Weighted clusters for the spin-1/2 Heisenberg model in a field on a bond-depleted simple cubic lattice, J = (1, 1, 1, 1), h = 3.5

Spins 1/2 sit on an infinite simple cubic lattice with 2/9 of its bonds removed. Its 3D cell has six sites (A1 to A4, B1, B2), and A2(−1,0,0) is A2 shifted by (−1,0,0) cells. Each cell's 14 bonds form four symmetry classes:
class 1, J₁ = 1: A1–A2, A1–A2(−1,0,0), A3–A4, A3–A4(1,0,0) (making chains)
class 2, J₂ = 1: A1–B1(−1,0,1), A2–B1, A3–B2(1,0,0), A4–B2(0,0,1) (making three-site paths)
class 3, J₃ = 1: A1–A4, A1–A4(0,−1,0), A2–A3, A2–A3(0,−1,0) (making chains)
class 4, J₄ = 1: B1–B2, B1–B2(0,−1,0) (making chains)
H = Σ J Sᵢ·Sⱼ − h Σ Sᶻᵢ counts each bond once, with h = 3.5 and ħ = 1. Bound the ground-state energy per site, e.

Bounds are rounded outwards (lower ones down, upper ones up), and the levels in the term-by-term sum down. Unless stated otherwise, gaps and percentages come from the printed numbers.

Let c₁, c₂, c₃, c₄ be the means of ⟨S·S⟩ over each class and m(A), m(B) those of ⟨Sᶻ⟩ over each letter's sites. Then e = (2/3)c₁ + (2/3)c₂ + (2/3)c₃ + (1/3)c₄ − (7/3)m(A) − (7/6)m(B). Let each bond take the field 0.7 |J| from an A site and 0.875 |J| from a B site. One bond splits by its total Sᶻ, with levels −0.75, 0.25, −0.45, 0.95 in classes 1 and 3; −0.25 ± √(0.5² + 0.0875²), −0.5375, 1.0375 in class 2; −0.75, 0.25, −0.625, 1.125 in class 4. Term by term, e ≥ −(5/3) × 0.75 − (2/3) × 0.7576 > −1.7551.

Any state bounds e from above. These repeat a unit along the given cell vectors, perhaps with commuting or disjoint gates on top, so that interval arithmetic can evaluate them on the infinite lattice.
optimized unit | repeated by | e ≤
twelve unentangled spins | (1,0,0) (1,0,−2) (0,1,0) | −1.2456
twelve spins with 28 commuting gates exp(−iθSᶻSᶻ), one a bond, in local axes | (1,0,0) (1,0,−2) (0,1,0) | −1.2734
two 12-site clusters | (2,0,0) (1,0,−2) (0,1,0) | −1.2633
two 12-site clusters joined by six 4-site gates | (2,0,0) (1,0,−2) (0,1,0) | −1.2763

For Anderson's cluster bound, spread one cell's total couplings, 4 for c₁, 4 for c₂, 4 for c₃, 2 for c₄, −14 for m(A) and −7 for m(B), over the matching terms in a cluster, to make an operator W. Averaged over its symmetry copies, ⟨W⟩ = 6e in the ground state, so e ≥ λ/6 for its lowest eigenvalue λ. The weights can be tuned, and other terms added with weights that cancel over equivalent places, since neither changes that average. These are five of 38 clusters tried with tuned weights, each the best trade-off of bound and simplicity in its size range, except IV, picked as a weaker contrast:
I, A1 with its five neighbours and two further sites: A1, A2(−1,0,0), A2, B1(−1,0,1), A4, A4(0,−1,0), B2(−1,0,1), B2(−1,−1,1)
II, A1 with its five neighbours and four further sites: A1, A2(−1,0,0), A2, B1(−1,0,1), A4, A4(0,−1,0), A3(−1,0,0), A3(−1,−1,0), B2(−1,0,1), B2(−1,−1,1)
III, a class-2 bond with its seven neighbours and three further sites: A1, B1(−1,0,1), A2(−1,0,0), A2(−1,0,1), A2, A1(−1,0,0), A4, A4(0,−1,0), B2(−1,0,1), B2(−1,−1,1), A3(−1,0,0), A3(−1,−1,0)
IV, a hexagon with six of its 16 neighbours: A1, A4, B2(0,0,1), A3(−1,0,1), A2(−1,0,1), B1(−1,0,1), B1(0,0,1), B2(−1,0,1), A2, A1(0,0,1), A3(−1,0,0), A4(−1,0,1)
V, a class-2 bond with its seven neighbours and five further sites: A1, B1(−1,0,1), A2(−1,0,0), A2(−1,0,1), A2, A1(−1,0,0), A4, A4(0,−1,0), B2(−1,0,1), B2(−1,−1,1), A3(−1,0,0), A3(−1,−1,0), A3, A3(0,−1,0)

The table has certified lower bounds on e, with the number of free weights in brackets. The gap is from a row's best bound to the best trial state's energy, relative to that energy's magnitude, 1.2763.
cluster | sites | bonds by class | equal weights | tuned weights | added pair terms | added three-site terms | gap | seconds
I | 8 | 2+1+2+2 | −1.9657 | −1.3455 (5) | −1.3455 (7) | none free | 5.4% | 0.6
II | 10 | 4+1+4+2 | −1.7702 | −1.3360 (8) | −1.3294 (22) | −1.3293 (52) | 4.2% | 2
III | 12 | 5+2+4+2 | −1.6493 | −1.3218 (12) | −1.3150 (40) | −1.3140 (122) | 3.0% | 45
IV | 12 | 4+4+2+2 | −1.6578 | −1.3679 (2) | none free | none free | 7.2% | 2
V | 14 | 7+2+6+2 | −1.5815 | −1.3178 (15) | −1.3073 (57) | not run | 2.4% | 32
On V, tuned weights close 86% of the gap from −1.5815 and added pair terms 3.4%. The 10 sites of II beat the 12 of IV by 0.0386.

Number the sites of III from 1 to 12. Each row's terms share its weight evenly.
for | terms | equal weight | mean in a ground state of that W | tuned weight
c₁ | 1–3 | 0.8 | −0.245 | 1.96
c₁ | 1–5 | 0.8 | −0.008 | 0.95
c₁ | 3–6 | 0.8 | −0.187 | 0.52
c₁ | 7–11, 8–12 | 1.6 | 0.105 | 0.57
c₂ | 1–2 | 2 | −0.562 | 3
c₂ | 2–4 | 2 | −0.286 | 1
c₃ | 1–7, 1–8 | 2 | −0.065 | 2.65
c₃ | 3–11, 3–12 | 2 | −0.374 | 1.35
c₄ | 2–9, 2–10 | 2 | −0.079 | 2
m(A) | 1 | −14/9 | 0.097 | −6.48
m(A) | 3 | −14/9 | −0.081 | −2.76
m(A) | 4 | −14/9 | 0.386 | −0.65
m(A) | 5 | −14/9 | 0.492 | −0.52
m(A) | 6 | −14/9 | 0.470 | −0.29
m(A) | 7, 8 | −28/9 | 0.461 | −2.06
m(A) | 11, 12 | −28/9 | 0.371 | −1.24
m(B) | 2 | −7/3 | −0.006 | −5.49
m(B) | 9, 10 | −14/3 | 0.490 | −1.51
Equal weights let m(A) be −0.081 on site 3 but 0.492 on the equivalent site 5. Tuning gives these two terms the weights −2.8 and −0.52, and both means become 0.284 in a mixture of the tuned W's lowest states. For total Sᶻ = 1, 2, 3, 4, 5, W's lowest levels are −7.6150, −7.8204, −7.9324, −7.9298, −7.7646, and no other sector goes below the least of them. With these rounded weights, interval Cholesky factorization proves W ≥ −7.9324, so e ≥ −1.3221. The table's −1.3218 comes from a separate certificate, with the weights tuned to seven decimals.

That optimum still tells apart operators that the lattice makes equivalent. Added terms equalize the sets (a), (b) and (c) in turn, each the best of up to four tried, using three of the 28 further free weights.
set | added terms | mean just before its turn | weight
(a) | SˣSˣ + SʸSʸ on 1–11, 1–12 | 0.154 | −0.8
(a) | SˣSˣ + SʸSʸ on 5–7, 5–8 | 0.186 | 0.8
(b) | SˣSˣ + SʸSʸ on 1–9, 1–10 | 0.123 | −0.6
(b) | SˣSˣ + SʸSʸ on 4–9, 4–10 | 0.156 | 0.6
(c) | SˣSˣ + SʸSʸ on 1–6 | 0.145 | −0.3
(c) | SˣSˣ + SʸSʸ on 3–5 | 0.165 | 0.3
The 18 earlier weights are now 1.8, 1.6, 0.3, 0.3, 2.6, 1.4, 3.2, 0.8, 2, −7.5, −1.9, −0.8, −0.7, −0.2, −2, −0.9, −5.5, −1.5. With this rounding, W ≥ −7.9044, so e ≥ −1.3174, a gain of 0.0047. With unrounded weights, the three steps bring 49.2%, 41.4% and 9.4% of the gain. The table's −1.3150 comes from a separate certificate, with all 40 free weights tuned to seven decimals.

The best lower bound is the table's entry for V with added pair terms, whose certificate isn't printed. So −1.3073 ≤ e ≤ −1.2763, which is 0.0307 to 0.0617 below the unentangled state's −1.2456. Diagonalizing 12 sites with periods (1,1,0) (1,0,−1) (1,−1,0) gives an uncertified −1.2516, which the upper bound rules out for the infinite lattice.
uncertified mean | optimum of cluster V | best trial state | difference × coefficient in e
c₁ | −0.1260 | −0.0898 | 0.0241
c₂ | −0.0581 | −0.0019 | 0.0375
c₃ | −0.1373 | −0.0884 | 0.0326
c₄ | 0.0140 | 0.0673 | 0.0178
m(A) | 0.2829 | 0.3043 | −0.0499
m(B) | 0.3750 | 0.4018 | −0.0313
The last column adds up to 0.0308, which differs from cluster V's gap of 0.0310 owing to rounding.

Retuning cluster III, without added terms, at other values of h gives these bounds, beside some of its uncertified means:
h | e ≥ | m(A) | m(B)
0.5 | −0.8288 | 0.03 | 0.04
1.5 | −0.9030 | 0.11 | 0.14
2.5 | −1.0654 | 0.19 | 0.25
4.5 | −1.6885 | 0.40 | 0.47
5.5 | −2.1667 | 0.50 | 0.50
7.5 | −3.1667 | 0.50 | 0.50
Used as a trial state at another h, the original ground state has energy e + (−(2/3)m(A) − (1/3)m(B))(h − 3.5), which can't be below that row's bound. Since e ≤ −1.2763, h = 4.5 gives (2/3)m(A) + (1/3)m(B) ≤ (−1.6885 + 1.2763)/(−1) ≤ 0.413 and h = 2.5 gives (2/3)m(A) + (1/3)m(B) ≥ (−1.0654 + 1.2763)/1 ≥ 0.210.